# A lower bound for every wave function made of electron pairs in fixed orbitals: one C–N π bond and one C–N σ bond of 2-azabutadiene with its C1–C2–N–C4 dihedral at 150°

2-azabutadiene (C₃H₅N, SMILES C=CN=C, with its heavy atoms numbered from the left), turned about its C2–N bond so that the dihedral C1–C2–N–C4 is 150° (from 52°). Bond lengths in Å: C2–N 1.37; N–C4 1.25. We keep 4 electrons in 4 localized RHF/6-31G orbitals, and freeze the other 26. Filled in the mean field: 1 = σ(C2–N), 2 = π(N–C4). Empty: 3 = π*(N–C4), 4 = σ*(C2–N).

H = Σ h_pq E_pq + ½ Σ (pq|rs) (E_pq E_rs − δ_qr E_ps), where E_pq = a†_p↑ a_q↑ + a†_p↓ a_q↓. It is defined by these rounded integrals, in units of 5 millihartree, with h_pq = h_qp and (pq|rs) = (qp|rs) = (rs|pq). Any others are zero.
h11 = −513, h22 = −362, h33 = −293, h44 = −266, h13 = 1, h14 = 45, h23 = −62, h24 = 1, h34 = 1
(11|11) = 156, (11|22) = 89, (11|33) = 89, (11|44) = 141, (22|22) = 98, (22|33) = 100, (22|44) = 84, (33|33) = 106, (33|44) = 85, (44|44) = 139
(12|12) = 6, (13|13) = 5, (14|14) = 34, (23|23) = 31, (24|24) = 3, (34|34) = 4
(11|13) = −1, (11|14) = −11, (11|23) = 29, (11|24) = −1, (22|14) = −19, (22|23) = 9, (33|14) = −21, (33|23) = 5, (44|14) = −5, (44|23) = 27
(12|13) = 5, (12|14) = −1, (12|24) = −3, (12|34) = −4, (13|24) = −3, (13|34) = −4, (14|23) = −11, (24|34) = 3

Proved bounds are rounded outwards, the gaps between them come from the printed numbers, and a number after “at most” is rounded up. Means, estimates and other approximate numbers below are rounded one at a time, so a list of them can miss its exact total in the last digit, and one that shows as zero may just be small.

Let E be the lowest energy of 4 electrons among states in which each of these orbitals is either empty or doubly occupied (seniority zero). They include perfect pairing, the antisymmetrized geminal power and pair coupled cluster in these orbitals, so a lower bound on E limits the expectation value of H in any of those wave functions.

## Pairs as hard-core bosons

Let b_p = a_p↓ a_p↑ and N_p = b_p†b_p, which is 0 or 1. The b of different orbitals commute, and b_p b_p† = 1 − N_p. On these states
H = Σ_p (2 h_pp + (pp|pp)) N_p + Σ_{p<q} (4 (pp|qq) − 2 K_pq) N_p N_q + Σ_{p<q} K_pq (b_p†b_q + b_q†b_p),
with K_pq = (pq|pq). Count departures from the mean-field state Φ by x_i = 1 − N_i for its filled orbitals and x_a = N_a for its empty ones. Then the first two sums are
D = −1152 + 526 x1 + 282 x2 + 204 x3 + 433 x4 + 344 x1x2 − 346 x1x3 − 496 x1x4 − 338 x2x3 − 330 x2x4 + 332 x3x4

## A trial state

Moving a pair from i to a raises D by some Δ. If that were the only excitation, it would have the amplitude −t, with t = K/(Δ/2 + √(Δ²/4 + K²)), and would lower the energy by K t. These are the main ones.

| i → a | K | Δ | t | K t |
| --- | --- | --- | --- | --- |
| 1 → 3 | 5 | 384 | 0.013 | 0.07 |
| 1 → 4 | 34 | 463 | 0.073 | 2.48 |
| 2 → 3 | 31 | 148 | 0.201 | 6.23 |
| 2 → 4 | 3 | 385 | 0.008 | 0.02 |

Tuning the amplitudes numerically for the lowest energy gives
ψ = exp(−0.01 b3†b1 − 0.07 b4†b1 − 0.2 b3†b2) Φ.
Summing exactly over its 5 configurations gives ⟨x⟩ ≈ (0.005, 0.038, 0.039, 0.005). D has the mean −1144.014 and the hops −16.726, both rounded up, so E ≤ −1160.74.

## A nearly linear bound on D

The squares will need a positive multiple of each x, so first get rid of most of D's products. They are large, but they are nearly those of the square of the total charge. With y_i = −x_i and y_a = x_a, the sum Σ y is zero, so we may subtract (Σ λ_p y_p)(Σ y). That takes λ_p + λ_q from the coefficient of each y_p y_q, and λ_p from that of x_p, as x² = x. If every y_p y_q had the same coefficient, taking each λ to be half of it would remove them all. In general we tune the λ numerically for the best final bound, together with the bounds on the products that remain. That tuning allows the square of any combination of the b, or of the b†, and not only the simpler squares in the next section. Tuning the λ, with general squares and nothing rounded, reaches a lower bound of about −1160.76 (computed, not proved). With
λ = (215, 129, 131, 201),
D = −1152 + 311 x1 + 153 x2 + 73 x3 + 232 x4 − 80 x1x4 − 78 x2x3
Drop the positive products. Bound each negative one by its own x, using x_p (1 − x_q) ≥ 0:
−80 x1x4 ≥ −80 x4, −78 x2x3 ≥ −78 x2
That leaves
D ≥ −1152 + 311 x1 + 75 x2 + 73 x3 + 152 x4

## Squares that vanish to first order

To first order in its amplitudes, a state like ψ is annihilated by B_i = b_i† + Σ_a t_ia b_a† and by B_a = b_a + Σ_i t_ia b_i. Subtract Σ z_p B_p†B_p from H. That removes the hop between i and a exactly if t_ia = K_ia/(z_i + z_a). The squares of the B also contain z_p x_p + r_p (1 − x_p), where r_p = Σ_q z_q t_pq², which we round up, and the r are what lowers the bound. A hop c between two filled or two empty orbitals becomes a square when |c| (x_p + x_q) is added, so that is taken from the x too. The z should be as large as all this allows. Subtracting μ Σ y trades the filled orbitals' coefficients against the empty ones'. The numerically tuned value μ = 0 leaves room for
z = (306.1, 72.6, 72.8, 150.2)
B1 = b1† + (5/378.9) b3† + (34/456.3) b4†
B2 = b2† + (31/145.4) b3† + (3/222.8) b4†
B3 = b3 + (5/378.9) b1 + (31/145.4) b2
B4 = b4 + (34/456.3) b1 + (3/222.8) b2

The squares' cross terms also change the hops between two filled or two empty orbitals, to c = K_pq − Σ_s z_s t_ps t_qs. The table below adds up their unrounded sizes for each orbital, and rounds up. The c are about
5.64 for 1–2, 3.49 for 3–4

| orbital | coefficient of x, with μ | z | r | sizes of its leftover hops | what is left |
| --- | --- | --- | --- | --- | --- |
| 1 | 311 | 306.1 | 0.847 | 5.65 | 0.097 |
| 2 | 75 | 72.6 | 3.337 | 5.65 | 0.087 |
| 3 | 73 | 72.8 | 3.354 | 3.5 | 0.054 |
| 4 | 152 | 150.2 | 1.713 | 3.5 | 0.013 |

No leftover is negative. Hence E ≥ −1152 − 0.847 − 3.337 − 3.354 − 1.713 = −1161.251.

The lower bound is at most 0.52 below the upper bound. Evaluating each nonnegative part in ψ shows where that slack lies.

| part | slack |
| --- | --- |
| the squares for the filled orbitals | 0.04 |
| the squares for the empty orbitals | 0.04 |
| the squares for the leftover hops | 0.42 |
| the products that were dropped or bounded | 0.00 |
| the leftover terms in x, and rounding | 0.01 |
| rounding of the total and of the rows above | 0.01 |

## Putting the other hops to work

A hop K between two filled or two empty orbitals was paid for by the plain square of b_p + b_q or its adjoint, which doesn't vanish on ψ. Use the square of B_p + B_q instead. It pays for part of the main hops as well, and should win back up to about K Σ_s (t_ps + t_qs)².

| hop | K | estimated gain |
| --- | --- | --- |
| 1–2 | 6 | 0.35 |
| 3–4 | 4 | 0.24 |

Do this for 1–2 and 3–4. So subtract Σ Z_pq B_p†B_q, where the matrix Z has z on its diagonal and these K off it, and is positive definite. The amplitudes must now solve Σ_j Z_ij t_ja + Σ_b t_ib Z_ba = K_ia, and r_p = Σ t_pq Z_qs t_sp. With μ = −1, take
z = (310.5, 76.8, 76.7, 154.2)
B1 = b1† + 0.009 b3† + 0.073 b4†
B2 = b2† + 0.2014 b3† + 0.0076 b4†
B3 = b3 + 0.009 b1 + 0.2014 b2
B4 = b4 + 0.073 b1 + 0.0076 b2

The squares' cross terms also change the hops between two filled or two empty orbitals, to c = K_pq − Z_pq − Σ t_ps Z_su t_uq. The table below adds up their unrounded sizes for each orbital, and rounds up. The c are about
−0.28 for 1–2, −0.41 for 3–4

| orbital | coefficient of x, with μ | z | r | sizes of its leftover hops | what is left |
| --- | --- | --- | --- | --- | --- |
| 1 | 310 | 310.5 | 0.834 | 0.29 | 0.044 |
| 2 | 74 | 76.8 | 3.133 | 0.29 | 0.043 |
| 3 | 74 | 76.7 | 3.163 | 0.42 | 0.043 |
| 4 | 153 | 154.2 | 1.666 | 0.42 | 0.046 |

No leftover is negative. Rounding the amplitudes leaves hops between filled and empty orbitals whose sizes add up to at most 0.021. Hence E ≥ −1152 − 0.834 − 3.133 − 3.163 − 1.666 − 0.021 = −1160.817.

The lower bound is at most 0.08 below the upper bound. Evaluating each nonnegative part in ψ shows where that slack lies.

| part | slack |
| --- | --- |
| the squares for the filled orbitals | 0.01 |
| the squares for the empty orbitals | 0.01 |
| the squares for the leftover hops | 0.03 |
| the products that were dropped or bounded | 0.00 |
| the leftover terms in x, and rounding | 0.03 |

## Testing a natural-orbital functional

Piris's functional PNOF7 prescribes the means of x_p x_q and b_p†b_q directly, without a wave function. Pair the orbitals as 1–4 and 2–3, and let φ_p = √(⟨x_p⟩(1 − ⟨x_p⟩)). The two orbitals of a pair are excited together, with ⟨b_i†b_a⟩ = −φ_i. Orbitals of different pairs are excited independently, and yet have ⟨b_p†b_q⟩ = −φ_p φ_q. With ⟨x⟩ = 0.006 and 0.042 for the pairs, which is near its minimum, and 0 for any other orbital, its energy is about −1161.25. That is below the bound, so no paired state has these means, and some part of the proof must be negative for them.

| part | value for PNOF7 |
| --- | --- |
| the squares for the filled orbitals | −0.32 |
| the squares for the empty orbitals | −0.20 |
| the squares for the leftover hops | 0.05 |
| the products that were dropped or bounded | 0.00 |
| the leftover terms in x, and rounding | 0.03 |
| rounding of the total and of the rows above | 0.01 |

## Is the true ground state paired?

Now allow any state, and let E′ be the lowest energy of all. Diagonalizing numerically gives E′ ≈ −1161.508. That is below the lower bound on E, which suggests that the answer is no, but isn't a proof.

H is small enough to diagonalize numerically, so we use the ground state and its energy to choose a short trial state, allowing up to six configurations and 20 determinants in all. For an upper bound, mix these configurations, where |2200⟩ means a†_1↑ a†_1↓ a†_2↑ a†_2↓ acting on the vacuum, and so on:
φ1 = |2200⟩
φ2 = |2020⟩
φ3 = |0202⟩
φ4 = |↑↑↓↓⟩ − 2|↑↓↑↓⟩ + |↑↓↓↑⟩ + |↓↑↑↓⟩ − 2|↓↑↓↑⟩ + |↓↓↑↑⟩
The determinant |2200⟩ has the energy −2·513 − 2·362 + 156 + 98 + 4·89 − 2·6 = −1152. By the Slater–Condon rules, the lower triangle of ⟨φi|H + 1152|φj⟩ is
φ1: 0
φ2: 31, 148
φ3: 34, 0, 463
φ4: −66, −42, −42, 4026
Take ψ′ = 100 φ1 − 19 φ2 − 7 φ3 + φ4. Then ⟨ψ′|H + 1152|ψ′⟩ = −96275 and ⟨ψ′|ψ′⟩ = 10422, so E′ ≤ −1152 − 96275/10422 ≤ −1161.23.

That is below the bound on E, so every paired wave function in these orbitals misses the true energy by at least 0.41.

## Result

So, rounding outwards, −1160.82 ≤ E ≤ −1160.74 is proved for this Hamiltonian. The window is 0.08 wide (about 0.40 millihartree), against the 8.74 by which the upper bound lies below the mean-field determinant. Diagonalizing in floating point gives E ≈ −1160.75, which isn't part of the proof.

# The same method for 8 electrons in 7 orbitals of trimethylamine

Trimethylamine (C₃H₉N, SMILES CN(C)C, with its heavy atoms numbered from the left). Bond lengths in Å: N–C3, N–C4 1.45; C3–H10 1.09. We keep 8 electrons in 7 delocalized RHF/6-31G orbitals, named by their main parts, and freeze the other 26. Filled in the mean field: 1 = σ(N–C3) + σ(N–C4), 2 = σ(N–C3) − σ(N–C4) + σ(C3–H10), 3 = σ(N–C3) − σ(N–C4) − σ(C3–H10), 4 = sp(N). Empty: 5 = σ*(N–C4) + σ*(N–C3), 6 = σ*(N–C4) − σ*(N–C3) − σ*(C3–H10), 7 = σ*(N–C4) − σ*(N–C3) + σ*(C3–H10). Only h_pp and the Coulomb and exchange integrals are kept, as no others matter below.

H = Σ h_pq E_pq + ½ Σ (pq|rs) (E_pq E_rs − δ_qr E_ps), where E_pq = a†_p↑ a_q↑ + a†_p↓ a_q↓. It is defined by these rounded integrals, in units of 10 millihartree, with h_pq = h_qp and (pq|rs) = (qp|rs) = (rs|pq). Any others are zero.
h11 = −435, h22 = −364, h33 = −338, h44 = −365, h55 = −297, h66 = −263, h77 = −276
(11|11) = 65, (11|22) = 46, (11|33) = 45, (11|44) = 55, (11|55) = 57, (11|66) = 43, (11|77) = 47, (22|22) = 49, (22|33) = 46, (22|44) = 41, (22|55) = 44, (22|66) = 45, (22|77) = 47, (33|33) = 46, (33|44) = 39, (33|55) = 42, (33|66) = 47, (33|77) = 45, (44|44) = 66, (44|55) = 47, (44|66) = 37, (44|77) = 44, (55|55) = 54, (55|66) = 41, (55|77) = 45, (66|66) = 51, (66|77) = 45, (77|77) = 48
(12|12) = 10, (13|13) = 7, (14|14) = 7, (15|15) = 12, (16|16) = 3, (17|17) = 4, (23|23) = 15, (24|24) = 2, (25|25) = 5, (26|26) = 5, (27|27) = 9, (34|34) = 2, (35|35) = 4, (36|36) = 10, (37|37) = 7, (45|45) = 3, (46|46) = 2, (47|47) = 2, (56|56) = 4, (57|57) = 10, (67|67) = 11

Let E be the lowest energy of 8 electrons among states in which each of these orbitals is either empty or doubly occupied (seniority zero).

## Pairs as hard-core bosons

On these states
H = Σ_p (2 h_pp + (pp|pp)) N_p + Σ_{p<q} (4 (pp|qq) − 2 K_pq) N_p N_q + Σ_{p<q} K_pq (b_p†b_q + b_q†b_p),
with K_pq = (pq|pq). Count departures from the mean-field state Φ by x_i = 1 − N_i for its filled orbitals and x_a = N_a for its empty ones. Then the first two sums are
D = −1776 + 269 x1 + 201 x2 + 158 x3 + 146 x4 + 172 x5 + 173 x6 + 184 x7 + 164 x1x2 + 166 x1x3 + 206 x1x4 − 204 x1x5 − 166 x1x6 − 180 x1x7 + 154 x2x3 + 160 x2x4 − 166 x2x5 − 170 x2x6 − 170 x2x7 + 152 x3x4 − 160 x3x5 − 168 x3x6 − 166 x3x7 − 182 x4x5 − 144 x4x6 − 172 x4x7 + 156 x5x6 + 160 x5x7 + 158 x6x7

## A trial state

Of the twelve excitations with a nonzero K, we keep only the ten with the largest t.

| i → a | K | Δ | t | K t |
| --- | --- | --- | --- | --- |
| 1 → 5 | 12 | 237 | 0.051 | 0.61 |
| 1 → 7 | 4 | 273 | 0.015 | 0.06 |
| 2 → 5 | 5 | 207 | 0.024 | 0.12 |
| 2 → 6 | 5 | 204 | 0.024 | 0.12 |
| 2 → 7 | 9 | 215 | 0.042 | 0.38 |
| 3 → 5 | 4 | 170 | 0.0235 | 0.09 |
| 3 → 6 | 10 | 163 | 0.061 | 0.61 |
| 3 → 7 | 7 | 176 | 0.040 | 0.28 |
| 4 → 5 | 3 | 136 | 0.022 | 0.07 |
| 4 → 7 | 2 | 158 | 0.013 | 0.03 |

Tuning the amplitudes numerically for the lowest energy gives
ψ = exp(−0.05 b5†b1 − 0.01 b7†b1 − 0.02 b5†b2 − 0.02 b6†b2 − 0.04 b7†b2 − 0.02 b5†b3 − 0.06 b6†b3 − 0.03 b7†b3 − 0.02 b5†b4 − 0.01 b7†b4) Φ.
Summing exactly over its 31 configurations gives ⟨x⟩ ≈ (0.003, 0.002, 0.005, 0.000, 0.004, 0.004, 0.003). D has the mean −1773.9957 and the hops −4.0644, both rounded up, so E ≤ −1778.06.

## A nearly linear bound on D

With y_i = −x_i and y_a = x_a, the sum Σ y is zero, so we may subtract (Σ λ_p y_p)(Σ y). Tuning the λ, with general squares and nothing rounded, reaches a lower bound of about −1778.25 (computed, not proved). With
λ = (92, 80, 74, 80, 86, 70, 88),
D = −1776 + 177 x1 + 121 x2 + 84 x3 + 66 x4 + 86 x5 + 103 x6 + 96 x7 − 8 x1x2 + 34 x1x4 − 26 x1x5 − 4 x1x6 − 20 x2x6 − 2 x2x7 − 2 x3x4 − 24 x3x6 − 4 x3x7 − 16 x4x5 + 6 x4x6 − 4 x4x7 − 14 x5x7
Keep each positive product k_ia x_i x_a whose filled and empty orbitals are joined by a hop, and drop the other positive products. Bound each negative one by its own x, using x_p (1 − x_q) ≥ 0:
−8 x1x2 ≥ −8 x1, −26 x1x5 ≥ −26 x1, −4 x1x6 ≥ −4 x1, −20 x2x6 ≥ −20 x2, −2 x2x7 ≥ −2 x2, −2 x3x4 ≥ −2 x4, −24 x3x6 ≥ −24 x6, −4 x3x7 ≥ −4 x7, −16 x4x5 ≥ −16 x4, −4 x4x7 ≥ −4 x4, −14 x5x7 ≥ −14 x7
That leaves
D ≥ −1776 + 139 x1 + 99 x2 + 84 x3 + 44 x4 + 86 x5 + 79 x6 + 78 x7 + 6 x4x6

## Squares that vanish to first order

Subtract Σ z_p B_p†B_p from H. Subtract the square of b_i†b_a + t_ia too, with the weight k_ia, which uses up a kept product and costs k_ia t_ia². That removes the hop between i and a exactly if t_ia = K_ia/(z_i + z_a + k_ia). The numerically tuned value μ = 13 leaves room for
z = (128.8, 86.1, 74.3, 46.5, 60.6, 52.6, 45.8)
B1 = b1† + (12/189.4) b5† + (3/181.4) b6† + (4/174.6) b7†
B2 = b2† + (5/146.7) b5† + (5/138.7) b6† + (9/131.9) b7†
B3 = b3† + (4/134.9) b5† + (10/126.9) b6† + (7/120.1) b7†
B4 = b4† + (3/107.1) b5† + (2/105.1) b6† + (2/92.3) b7†
B5 = b5 + (12/189.4) b1 + (5/146.7) b2 + (4/134.9) b3 + (3/107.1) b4
B6 = b6 + (3/181.4) b1 + (5/138.7) b2 + (10/126.9) b3 + (2/105.1) b4
B7 = b7 + (4/174.6) b1 + (9/131.9) b2 + (7/120.1) b3 + (2/92.3) b4

The squares' cross terms also change the hops between two filled or two empty orbitals, to c = K_pq − Σ_s z_s t_ps t_qs. The table below adds up their unrounded sizes for each orbital, and rounds up. The c are about
9.77 for 1–2, 6.76 for 1–3, 6.85 for 1–4, 14.61 for 2–3, 1.84 for 2–4, 1.81 for 3–4, 3.56 for 5–6, 9.46 for 5–7, 10.38 for 6–7

| orbital | coefficient of x, with μ | z | r | sizes of its leftover hops | what is left |
| --- | --- | --- | --- | --- | --- |
| 1 | 152 | 128.8 | 0.282 | 23.38 | 0.102 |
| 2 | 112 | 86.1 | 0.352 | 26.22 | 0.032 |
| 3 | 97 | 74.3 | 0.536 | 23.18 | 0.056 |
| 4 | 57 | 46.5 | 0.089 | 10.51 | 0.079 |
| 5 | 73 | 60.6 | 0.719 | 13.02 | 0.099 |
| 6 | 66 | 52.6 | 0.626 | 13.94 | 0.086 |
| 7 | 65 | 45.8 | 0.743 | 19.84 | 0.103 |

No leftover is negative. The terms k t² add up to at most 0.003. Hence E ≥ −1776 − 0.282 − 0.352 − 0.536 − 0.089 − 0.719 − 0.626 − 0.743 − 0.003 = −1779.35.

The lower bound is at most 1.29 below the upper bound.

| part | slack |
| --- | --- |
| the squares for the filled orbitals | 0.31 |
| the squares for the empty orbitals | 0.19 |
| the squares for the leftover hops | 0.65 |
| the squares of the b_i†b_a + t | 0.00 |
| the products that were dropped or bounded | 0.13 |
| the leftover terms in x, and rounding | 0.01 |

## Putting the other hops to work

A hop K between two filled or two empty orbitals was paid for by the plain square of b_p + b_q or its adjoint, which doesn't vanish on ψ. Use the square of B_p + B_q instead.

| hop | K | estimated gain |
| --- | --- | --- |
| 1–2 | 10 | 0.21 |
| 1–3 | 7 | 0.17 |
| 1–4 | 7 | 0.08 |
| 2–3 | 15 | 0.50 |
| 2–4 | 2 | 0.03 |
| 3–4 | 2 | 0.04 |
| 5–6 | 4 | 0.10 |
| 5–7 | 10 | 0.28 |
| 6–7 | 11 | 0.36 |

Do this for 1–2, 1–3, 1–4, 2–3, 2–4, 3–4, 5–6, 5–7 and 6–7. So subtract Σ Z_pq B_p†B_q, where the matrix Z has z on its diagonal and these K off it, and is positive definite. The amplitudes must now solve Σ_j Z_ij t_ja + Σ_b t_ib Z_ba + k_ia t_ia = K_ia, and r_p = Σ t_pq Z_qs t_sp. With μ = 17, take
z = (155.7, 115.6, 100.8, 60.7, 68.8, 61.7, 60.6)
B1 = b1† + 0.0508 b5† + 0.0091 b6† + 0.0121 b7†
B2 = b2† + 0.02 b5† + 0.0195 b6† + 0.045 b7†
B3 = b3† + 0.0162 b5† + 0.0565 b6† + 0.0337 b7†
B4 = b4† + 0.0186 b5† + 0.0123 b6† + 0.0118 b7†
B5 = b5 + 0.0508 b1 + 0.02 b2 + 0.0162 b3 + 0.0186 b4
B6 = b6 + 0.0091 b1 + 0.0195 b2 + 0.0565 b3 + 0.0123 b4
B7 = b7 + 0.0121 b1 + 0.045 b2 + 0.0337 b3 + 0.0118 b4

The squares' cross terms also change the hops between two filled or two empty orbitals, to c = K_pq − Z_pq − Σ t_ps Z_su t_uq. The table below adds up their unrounded sizes for each orbital, and rounds up. The c are about
−0.15 for 1–2, −0.16 for 1–3, −0.09 for 1–4, −0.24 for 2–3, −0.09 for 2–4, −0.11 for 3–4, −0.29 for 5–6, −0.34 for 5–7, −0.39 for 6–7

| orbital | coefficient of x, with μ | z | r | sizes of its leftover hops | what is left |
| --- | --- | --- | --- | --- | --- |
| 1 | 156 | 155.7 | 0.21 | 0.41 | 0.1 |
| 2 | 116 | 115.6 | 0.215 | 0.49 | 0.125 |
| 3 | 101 | 100.8 | 0.344 | 0.51 | 0.034 |
| 4 | 61 | 60.7 | 0.051 | 0.31 | 0.041 |
| 5 | 69 | 68.8 | 0.553 | 0.63 | 0.123 |
| 6 | 62 | 61.7 | 0.437 | 0.68 | 0.057 |
| 7 | 61 | 60.6 | 0.448 | 0.73 | 0.118 |

No leftover is negative. Rounding the amplitudes leaves hops between filled and empty orbitals whose sizes add up to at most 0.058. The terms k t² add up to at most 0.001. Hence E ≥ −1776 − 0.21 − 0.215 − 0.344 − 0.051 − 0.553 − 0.437 − 0.448 − 0.058 − 0.001 = −1778.317.

The lower bound is at most 0.26 below the upper bound.

| part | slack |
| --- | --- |
| the squares for the filled orbitals | 0.03 |
| the squares for the empty orbitals | 0.02 |
| the squares for the leftover hops | 0.00 |
| the squares of the b_i†b_a + t | 0.00 |
| the products that were dropped or bounded | 0.13 |
| the leftover terms in x, and rounding | 0.06 |
| rounding of the total and of the rows above | 0.02 |

## Testing a natural-orbital functional

Piris's functional PNOF7 prescribes the means of x_p x_q and b_p†b_q directly, without a wave function. Pair the orbitals as 1–5 and 3–6, and let φ_p = √(⟨x_p⟩(1 − ⟨x_p⟩)). With ⟨x⟩ = 0.003 and 0.004 for the pairs, which is near its minimum, and 0 for any other orbital, its energy is about −1777.34. That is above the proved bound, so this test doesn't rule these means out. We paired only orbitals whose t in the first table is over 0.05, and more pairs could lower that energy.

## Result

So, rounding outwards, −1778.32 ≤ E ≤ −1778.06 is proved for this Hamiltonian. The window is 0.26 wide (about 2.6 millihartree), against the 2.06 by which the upper bound lies below the mean-field determinant. Diagonalizing in floating point gives E ≈ −1778.10, which isn't part of the proof.